Ground-state bootstrap of coupled anharmonic modes

On the whole of ℝ³, with ħ = 1, H = ½(p_x² + p_y² + p_z²) + V and
  V = −0.5x² + 0.25x⁴ + y⁴ + 0.5z² − 0.25xy + xyz.
Bound the ground energy E₀ on both sides.

Bounds, including derived ones, are rounded outwards (lower ones down, upper ones up). Widths, growth factors and percentages come from the printed numbers, and keep two significant digits.

The ground state is invariant under (x, y) → (−x, −y). The partial derivatives of V are
  V_x = x³ + yz − x − 0.25y
  V_y = 4y³ + xz − 0.25x
  V_z = xy + z
Stationarity, ⟨[H, O]⟩ = 0, gives
  O = xp_x: ⟨p_x²⟩ = ⟨x⁴⟩ + ⟨xyz⟩ − ⟨x²⟩ − 0.25⟨xy⟩
  O = yp_y: ⟨p_y²⟩ = 4⟨y⁴⟩ + ⟨xyz⟩ − 0.25⟨xy⟩
  O = zp_z: ⟨p_z²⟩ = ⟨xyz⟩ + ⟨z²⟩
  O = p_z: ⟨xy⟩ + ⟨z⟩ = 0
  O = xp_y − yp_x: −⟨x³y⟩ + 4⟨xy³⟩ + ⟨x²z⟩ − ⟨y²z⟩ − 0.25⟨x²⟩ + ⟨xy⟩ + 0.25⟨y²⟩ = 0
So E₀ = ⟨ε⟩, with ε = 0.75x⁴ + 3y⁴ + 2.5xyz − x² − 0.5xy + z².

Every state has ⟨O†O⟩ ≥ 0, and the ground state also has ⟨O†[H, O]⟩ ≥ 0, as O cannot lower its energy. For O = ∂_x + W, with a polynomial W, these are ⟨P⟩ ≥ 0 and ⟨N⟩ ≥ 0, where
  P = xV_x + W² − W_x, N = ½V_xx − 2WV_x + 0.5|∇W|², and likewise in the other variables.

From below:
  O = ∂_x + 0.3x − 0.2y: P₁ = x⁴ + xyz − 0.91x² − 0.37xy + 0.04y² − 0.3
  O = ∂_y − 0.2x + 0.9y: P₂ = 4y⁴ + xyz + 0.04x² − 0.61xy + 0.81y² − 0.9
  O = ∂_z + z + xy: P₃ = x²y² + 3xyz + 2z² − 1
  ε − 0.5P₁ − 0.5P₂ − 0.5P₃ = 0.25x⁴ − 0.5x²y² + y⁴ − 0.565x² − 0.01xy − 0.425y² + 1.1
This equals 0.4 + Σ vᵀGv, where the positive pivots of G's Gaussian elimination show that it is a sum of squares:
  v = (y², x², 1), G = [1, −0.25, −0.2175; −0.25, 0.25, −0.2845; −0.2175, −0.2845, 0.7], pivots ≈ 1.0, 0.19, 0.040
  v = (y, x), G = [0.01, −0.005; −0.005, 0.004], pivots ≈ 0.010, 0.0015
Hence E₀ ≥ 0.4.

From above:
  O = ∂_x + 2.6x − 0.1y: N₄ = −5.2x⁴ + 0.2x³y − 5.2xyz + 0.2y²z + 6.7x² + 1.1xy − 0.05y² + 2.885
  O = ∂_y − 0.1x + 3.6y: N₅ = 0.8xy³ − 28.8y⁴ + 0.2x²z − 7.2xyz − 0.05x² + 1.8xy + 6y² + 6.485
  O = ∂_z + z − 0.1xy: N₆ = 0.2x²y² − 1.8xyz + 0.005x² + 0.005y² − 2z² + 1
  −ε − 0.15N₄ − 0.12N₅ − 0.52N₆ + 0.12V_z = 0.03x⁴ − 0.03x³y − 0.104x²y² − 0.096xy³ + 0.456y⁴ − 0.024x²z + 0.08xyz − 0.03y²z − 0.0016x² + 0.239xy − 0.7151y² + 0.04z² + 0.12z − 1.73095
This equals −2.27 + vᵀGv:
  v = (z, y², xy, x², 1), G = [0.04, −0.015, 0.04, −0.012, 0.06; −0.015, 0.456, −0.048, −0.077, −0.35755; 0.04, −0.048, 0.05, −0.015, 0.1195; −0.012, −0.077, −0.015, 0.03, −0.0008; 0.06, −0.35755, 0.1195, −0.0008, 0.53905], pivots ≈ 0.040, 0.45, 0.0076, 0.0010, 0.035
Hence E₀ ≤ 2.27.

Give weight 1 to x and y and weight 2 to z and each momentum. Both conditions, for all O up to a total weight, and stationarity, for products of two such O, form a semidefinite program in the moments. Its least and greatest ⟨H⟩ bound E₀, and its duals are checked exactly. The width between the bounds is relative to the zero-point energy, E₀ − min V ≈ 1.81.

constraints | free moments | lower | upper | width | seconds
⟨V⟩ with position moments only | 13 | −0.5347 | none | — | 0.02
weight 2, without ⟨O†[H, O]⟩ ≥ 0 | 11 | 0.45 | none | — | 0.04
weight 2 (10 operators) | 11 | 0.45 | 2.16 | 0.94 | 0.05
weight 3 (22 operators) | 34 | 1.261 | 1.48 | 0.12 | 0.1
weight 4 (49 operators) | 68 | 1.27669 | 1.2860 | 0.0051 | 0.8
weight 5 (91 operators) | 146 | 1.2769400 | 1.277023 | 4.6×10⁻⁵ | 8
weight 6 (168 operators) | 244 | 1.27694353 | 1.27694420 | 3.7×10⁻⁷ | 88

Trial states give E₀ ≤ 1.316 (Hartree product) and E₀ ≤ 1.27694363 (24 oscillator states a variable). The bootstrap's upper bound passes the first at weight 4.

With constraints left out at weight 4, each bound's distance from the opposite end of the best interval, [1.27694353, 1.27694363], grows by the factor in brackets:

restriction | lower | upper
no product of two momenta | 1.2748 (×8.5) | 1.298 (×2.3)
no O above weight 2 mixes variables | 1.12 (×620) | 1.65 (×41)
⟨O†O⟩ only without momenta | 0.80 (×1900) | 1.54 (×29)
no O of weight 4 acts on y | 1.2721 (×19) | 1.347 (×7.7)
no O of weight 4 acts on z | 1.2758 (×4.5) | 1.306 (×3.2)

The same constraints bound other means. The further columns are uncertified.

mean of | certified at weight 4 | a loose optimum at weight 2, without ⟨O†[H, O]⟩ ≥ 0 | Hartree product state
z | [−0.0584, −0.0549] | −0.42 | 0 within 10⁻⁴
x² | [0.701, 0.726] | 1.81 | 0.67
y² | [0.3024, 0.3049] | 0.66 | 0.29
z² | [0.5513, 0.5554] | 1.69 | 0.50
xy | [0.0549, 0.0584] | 0.42 | 0 within 10⁻⁴
y²z² | [0.1814, 0.1844] | not fixed | 0.14
x²z² | [0.423, 0.441] | not fixed | 0.33
x⁴ | [1.209, 1.252] | 3.27 | 1.09
p_x² | [0.419, 0.434] | 0.16 | 0.42

O = x + 0.11y − 0.07x³ − 0.01x²y + 0.01xy² has zero mean, ⟨O[H, O]⟩ ≤ 0.3869 and ⟨O²⟩ ≥ 0.5627, so E₁ − E₀ ≤ 0.688 (diagonalization gives 0.646). A Gaussian with variances 0.58, 0.28 and 0.5 gives E₀ ≤ 1.3595, above the best upper bound by 4.6% of the zero-point energy. The harmonic approximation min V + ½Σω, with min V ≈ −0.535 and ω ≈ 0.65, 1.98, 2.64, gives 2.1, which is provably too high.